Five particles on a line with contact forces, of masses 1, 1, 3, 3 and 3

In the 1D continuum (ħ = 1), five particles with masses 1, 1, 3, 3 and 3 have
H = p₁²/2 + p₂²/2 + p₃²/6 + p₄²/6 + p₅²/6 + δ(x₁₂) − 6δ(x₁₃) − 6δ(x₁₄) − 2δ(x₁₅) − 6δ(x₂₃) − 6δ(x₂₄) − 2δ(x₂₅) − 2δ(x₃₅) − 2δ(x₄₅).
E is the bottom of the spectrum at zero total momentum, with no exchange symmetry imposed. Here xᵢⱼ = xᵢ − xⱼ.

Final and intermediate bounds are rounded outwards (lower ones down, upper ones up). Percentage gaps come from the printed bounds.

1. Pairs. If the momentum k is conjugate to a separation x, the lowest level of ak² − gδ(x) is −g²/(4a). A sum of such terms is at least the sum of their minima, and repulsions can be dropped. If each particle splits its kinetic energy equally among its attractive pairs, they get a = 2/9, 2/9, 5/24, 2/9, 2/9, 5/24, 7/72, 7/72, and E ≥ −(4·36/(2/9) + 2·4/(5/24) + 2·4/(7/72))/4 = −6726/35 ≥ −192.2.

2. Local energy. The kinks of ψ = exp(−(1/2)(−|x₁₂| + 9|x₁₃| + 9|x₁₄| + 3|x₁₅| + 9|x₂₃| + 9|x₂₄| + 3|x₂₅| + 6|x₃₅| + 6|x₄₅|)) cancel every δ. With the particles in a given order, ψ decays along each gap at a rate that sums the coefficients across it. Let Q = Σ (change of rate at a particle)²/(its mass). With rates in units of 1/2, Hψ/ψ = −(1/8)Q. Up to symmetry, with relative multiplicities marked ×, the orders are
12345 (×2): rates 20, 42, 30, 18; Q = 20² + 22² + 12²/3 + 12²/3 + 18²/3 = 1088
12354 (×2): rates 20, 42, 30, 24; Q = 20² + 22² + 12²/3 + 6²/3 + 24²/3 = 1136
12534 (×2): rates 20, 42, 48, 24; Q = 20² + 22² + 6²/3 + 24²/3 + 24²/3 = 1280
13245 (×2): rates 20, 26, 30, 18; Q = 20² + 6²/3 + 4² + 12²/3 + 18²/3 = 584
13254 (×2): rates 20, 26, 30, 24; Q = 20² + 6²/3 + 4² + 6²/3 + 24²/3 = 632
13425 (×2): rates 20, 26, 32, 18; Q = 20² + 6²/3 + 6²/3 + 14² + 18²/3 = 728
13452 (×2): rates 20, 26, 32, 20; Q = 20² + 6²/3 + 6²/3 + 12²/3 + 20² = 872
13524 (×2): rates 20, 26, 26, 24; Q = 20² + 6²/3 + 2² + 24²/3 = 608
13542: rates 20, 26, 26, 20; Q = 20² + 6²/3 + 6²/3 + 20² = 824
15234 (×2): rates 20, 32, 48, 24; Q = 20² + 12²/3 + 16² + 24²/3 + 24²/3 = 1088
15324 (×2): rates 20, 32, 26, 24; Q = 20² + 12²/3 + 6²/3 + 2² + 24²/3 = 656
31245 (×2): rates 24, 26, 30, 18; Q = 24²/3 + 2² + 4² + 12²/3 + 18²/3 = 368
31254 (×2): rates 24, 26, 30, 24; Q = 24²/3 + 2² + 4² + 6²/3 + 24²/3 = 416
31425 (×2): rates 24, 26, 32, 18; Q = 24²/3 + 2² + 6²/3 + 14² + 18²/3 = 512
31524: rates 24, 26, 26, 24; Q = 24²/3 + 2² + 2² + 24²/3 = 392
34125 (×2): rates 24, 48, 32, 18; Q = 24²/3 + 24²/3 + 16² + 14² + 18²/3 = 944
By Barta's inequality the worst order, 12534, gives E ≥ −(1/8)·1280 = −160.

3. The same ψ as a trial state. An order's weight is its relative multiplicity (1 unless marked) over the product of its rates:
Σ weights = 2/453600 + 2/604800 + 2/967680 + 2/280800 + 2/374400 + 2/299520 + 2/332800 + 2/324480 + 1/270400 + 2/737280 + 2/399360 + 2/336960 + 2/449280 + 2/359424 + 1/389376 + 2/663552 ≤ 0.000074051,
Σ weights·Q = 2176/453600 + 2272/604800 + 2560/967680 + 1168/280800 + 1264/374400 + 1456/299520 + 1744/332800 + 1216/324480 + 824/270400 + 2176/737280 + 1312/399360 + 736/336960 + 832/449280 + 1024/359424 + 392/389376 + 1888/663552 ≥ 0.052605,
so E ≤ −(1/8)·0.052605/0.000074051 ≤ −88.7.

Result: −160 ≤ E ≤ −88.7. Relative to the trial state's total binding, 88.7, the gaps are 117% (equal shares) and 80.4% (local energy). Orders equivalent to 12534 hold 2.8% of ψ², and those equivalent to 13245, with the largest weight, hold 9.6%.

The same argument bounds each pair of fragments. Their largest Q (0 for one without attraction) add up to one of these values, each shown for one split:
2345 and 1: 21² + 9²/3 + 15²/3 + 15²/3 = 618
1245 and 3: 11² + 13² + 24²/3 = 482
1234 and 5: 17² + 19² + 18²/3 + 18²/3 = 866
345 and 12: 6²/3 + 6²/3 + 12²/3 = 72
245 and 13: 12² + 3²/3 + 15²/3 + 9² + 9²/3 = 330
234 and 15: 18² + 9²/3 + 9²/3 + 3² + 3²/3 = 390
125 and 34: 2² + 4² + 6²/3 = 32
124 and 35: 8² + 10² + 18²/3 + 6²/3 + 6²/3 = 296
So the break-up threshold is at least −(1/8)·866 ≥ −108.3, which is too low for −88.7 to prove binding.

Second case. Five particles with masses 1, 1, 3, 3 and 3 have
H = p₁²/2 + p₂²/2 + p₃²/6 + p₄²/6 + p₅²/6 − 2δ(x₁₂) − δ(x₁₃) − δ(x₁₄) + δ(x₁₅) − δ(x₂₃) − δ(x₂₄) + δ(x₂₅) − 2δ(x₃₄) − 2δ(x₃₅) − 2δ(x₄₅).

1. Pairs. If each particle splits its kinetic energy equally among its attractive pairs, they get a = 1/3, 5/24, 5/24, 5/24, 5/24, 1/12, 1/8, 1/8, and E ≥ −(4/(1/3) + 4/(5/24) + 4/(1/12) + 2·4/(1/8))/4 = −35.8.

2. Local energy. The kinks of ψ = exp(−(1/4)(4|x₁₂| + 3|x₁₃| + 3|x₁₄| − 3|x₁₅| + 3|x₂₃| + 3|x₂₄| − 3|x₂₅| + 12|x₃₄| + 12|x₃₅| + 12|x₄₅|)) cancel every δ. With rates in units of 1/4, Hψ/ψ = −(1/32)Q. Up to symmetry, with relative multiplicities marked ×, the orders are
12345 (×2): rates 7, 6, 24, 18; Q = 7² + 1² + 18²/3 + 6²/3 + 18²/3 = 278
12354 (×2): rates 7, 6, 24, 30; Q = 7² + 1² + 18²/3 + 6²/3 + 30²/3 = 470
12534 (×2): rates 7, 6, 36, 30; Q = 7² + 1² + 30²/3 + 6²/3 + 30²/3 = 662
13245 (×2): rates 7, 31, 24, 18; Q = 7² + 24²/3 + 7² + 6²/3 + 18²/3 = 410
13254 (×2): rates 7, 31, 24, 30; Q = 7² + 24²/3 + 7² + 6²/3 + 30²/3 = 602
13425 (×2): rates 7, 31, 31, 18; Q = 7² + 24²/3 + 13² + 18²/3 = 518
13452 (×2): rates 7, 31, 31, 7; Q = 7² + 24²/3 + 24²/3 + 7² = 482
13524 (×2): rates 7, 31, 31, 30; Q = 7² + 24²/3 + 1² + 30²/3 = 542
13542: rates 7, 31, 31, 7; Q = 7² + 24²/3 + 24²/3 + 7² = 482
15234 (×2): rates 7, 31, 36, 30; Q = 7² + 24²/3 + 5² + 6²/3 + 30²/3 = 578
15324 (×2): rates 7, 31, 31, 30; Q = 7² + 24²/3 + 1² + 30²/3 = 542
31245 (×2): rates 30, 31, 24, 18; Q = 30²/3 + 1² + 7² + 6²/3 + 18²/3 = 470
31254 (×2): rates 30, 31, 24, 30; Q = 30²/3 + 1² + 7² + 6²/3 + 30²/3 = 662
31425 (×2): rates 30, 31, 31, 18; Q = 30²/3 + 1² + 13² + 18²/3 = 578
31524: rates 30, 31, 31, 30; Q = 30²/3 + 1² + 1² + 30²/3 = 602
34125 (×2): rates 30, 36, 31, 18; Q = 30²/3 + 6²/3 + 5² + 13² + 18²/3 = 614
By Barta's inequality a worst order, 12534, gives E ≥ −(1/32)·662 = −331/16 ≥ −20.69.

3. The same ψ as a trial state.
Σ weights = 2/18144 + 2/30240 + 2/45360 + 2/93744 + 2/156240 + 2/121086 + 2/47089 + 2/201810 + 1/47089 + 2/234360 + 2/201810 + 2/401760 + 2/669600 + 2/518940 + 1/864900 + 2/602640 ≤ 0.00037947,
Σ weights·Q = 556/18144 + 940/30240 + 1324/45360 + 820/93744 + 1204/156240 + 1036/121086 + 964/47089 + 1084/201810 + 482/47089 + 1156/234360 + 1084/201810 + 940/401760 + 1324/669600 + 1156/518940 + 602/864900 + 1228/602640 ≥ 0.17158,
so E ≤ −(1/32)·0.17158/0.00037947 ≤ −14.12.

Result: −20.69 ≤ E ≤ −14.12. Relative to the trial state's total binding, 14.12, the gaps are 154% (equal shares) and 46.5% (local energy). Orders equivalent to 12534 hold 11.6% of ψ², and those equivalent to 12345, with the largest weight, hold 29.0%.

The same argument bounds each pair of fragments. Their largest Q (0 for one without attraction) add up to one of these values, each shown for one split:
2345 and 1: 3² + 27²/3 + 3²/3 + 27²/3 = 498
1245 and 3: 4² + 4² + 18²/3 + 18²/3 = 248
1234 and 5: 10² + 12²/3 + 12²/3 + 10² = 296
345 and 12: 24²/3 + 24²/3 + 4² + 4² = 416
245 and 13: 15²/3 + 15²/3 + 3² + 3²/3 = 162
234 and 15: 15²/3 + 15²/3 = 150
125 and 34: 1² + 7² + 6²/3 + 12²/3 + 12²/3 = 158
124 and 35: 7² + 7² + 12²/3 + 12²/3 = 194
So the break-up threshold is at least −(1/32)·498 ≥ −15.57, which is too low for −14.12 to prove binding.

Third case. Five particles with masses 1, 1, 3, 3 and 3 have
H = p₁²/2 + p₂²/2 + p₃²/6 + p₄²/6 + p₅²/6 − δ(x₁₃) − δ(x₁₄) − δ(x₂₃) − δ(x₂₄) − δ(x₃₄) − 2δ(x₃₅) − 2δ(x₄₅).

1. Pairs. If each particle splits its kinetic energy equally among its attractive pairs, they get a = 7/24, 7/24, 7/24, 7/24, 1/12, 1/8, 1/8, and E ≥ −(4/(7/24) + 1/(1/12) + 2·4/(1/8))/4 = −157/7 ≥ −22.43.

2. Local energy. The kinks of ψ = exp(−(3/4)(|x₁₃| + |x₁₄| + |x₂₃| + |x₂₄| + 2|x₃₄| + 4|x₃₅| + 4|x₄₅|)) cancel every δ. With rates in units of 3/4, Hψ/ψ = −(9/32)Q. Up to symmetry, with relative multiplicities marked ×, the orders are
12345 (×2): rates 2, 4, 8, 8; Q = 2² + 2² + 4²/3 + 8²/3 = 104/3
12354 (×2): rates 2, 4, 8, 8; Q = 2² + 2² + 4²/3 + 8²/3 = 104/3
12534 (×2): rates 2, 4, 12, 8; Q = 2² + 2² + 8²/3 + 4²/3 + 8²/3 = 56
13245 (×2): rates 2, 8, 8, 8; Q = 2² + 6²/3 + 8²/3 = 112/3
13254 (×2): rates 2, 8, 8, 8; Q = 2² + 6²/3 + 8²/3 = 112/3
13425 (×2): rates 2, 8, 10, 8; Q = 2² + 6²/3 + 2²/3 + 2² + 8²/3 = 128/3
13452 (×2): rates 2, 8, 10, 2; Q = 2² + 6²/3 + 2²/3 + 8²/3 + 2² = 128/3
13524 (×2): rates 2, 8, 8, 8; Q = 2² + 6²/3 + 8²/3 = 112/3
13542: rates 2, 8, 8, 2; Q = 2² + 6²/3 + 6²/3 + 2² = 32
15234 (×2): rates 2, 10, 12, 8; Q = 2² + 8²/3 + 2² + 4²/3 + 8²/3 = 56
15324 (×2): rates 2, 10, 8, 8; Q = 2² + 8²/3 + 2²/3 + 8²/3 = 48
31245 (×2): rates 8, 8, 8, 8; Q = 8²/3 + 8²/3 = 128/3
31254 (×2): rates 8, 8, 8, 8; Q = 8²/3 + 8²/3 = 128/3
31425 (×2): rates 8, 8, 10, 8; Q = 8²/3 + 2²/3 + 2² + 8²/3 = 48
31524: rates 8, 8, 8, 8; Q = 8²/3 + 8²/3 = 128/3
34125 (×2): rates 8, 12, 10, 8; Q = 8²/3 + 4²/3 + 2² + 2² + 8²/3 = 56
By Barta's inequality a worst order, 12534, gives E ≥ −(9/32)·56 = −15.75.

3. The same ψ as a trial state.
Σ weights = 2/512 + 2/512 + 2/768 + 2/1024 + 2/1024 + 2/1280 + 2/320 + 2/1024 + 1/256 + 2/1920 + 2/1280 + 2/4096 + 2/4096 + 2/5120 + 1/4096 + 2/7680 = 133/4096 ≤ 0.032471,
Σ weights·Q = (208/3)/512 + (208/3)/512 + 112/768 + (224/3)/1024 + (224/3)/1024 + (256/3)/1280 + (256/3)/320 + (224/3)/1024 + 32/256 + 112/1920 + 96/1280 + (256/3)/4096 + (256/3)/4096 + 96/5120 + (128/3)/4096 + 112/7680 = 1.3125,
so E ≤ −(9/32)·1.3125/0.032471 ≤ −11.36.

Result: −15.75 ≤ E ≤ −11.36. Relative to the trial state's total binding, 11.36, the gaps are 97.4% (equal shares) and 38.6% (local energy). Orders equivalent to 12534 hold 8.0% of ψ², and those equivalent to 13452, with the largest weight, hold 19.2%.

The same argument bounds each pair of fragments. Their largest Q add up to one of these values, each shown for one split:
2345 and 1: 2² + 8²/3 + 3²/3 + 7²/3 = 134/3
1245 and 3: 1² + 1² + 4²/3 + 6²/3 = 58/3
1234 and 5: 2² + 2² + 4²/3 = 40/3
345 and 12: 6²/3 + 2²/3 + 8²/3 = 104/3
245 and 13: 1² + 4²/3 + 5²/3 + 1² + 1²/3 = 16
234 and 15: 2² + 1²/3 + 3²/3 = 22/3
125 and 34: 2²/3 + 2²/3 = 8/3
124 and 35: 1² + 1² + 2²/3 + 4²/3 + 4²/3 = 14
So the break-up threshold is at least −(9/32)·(134/3) ≥ −12.57, which is too low for −11.36 to prove binding.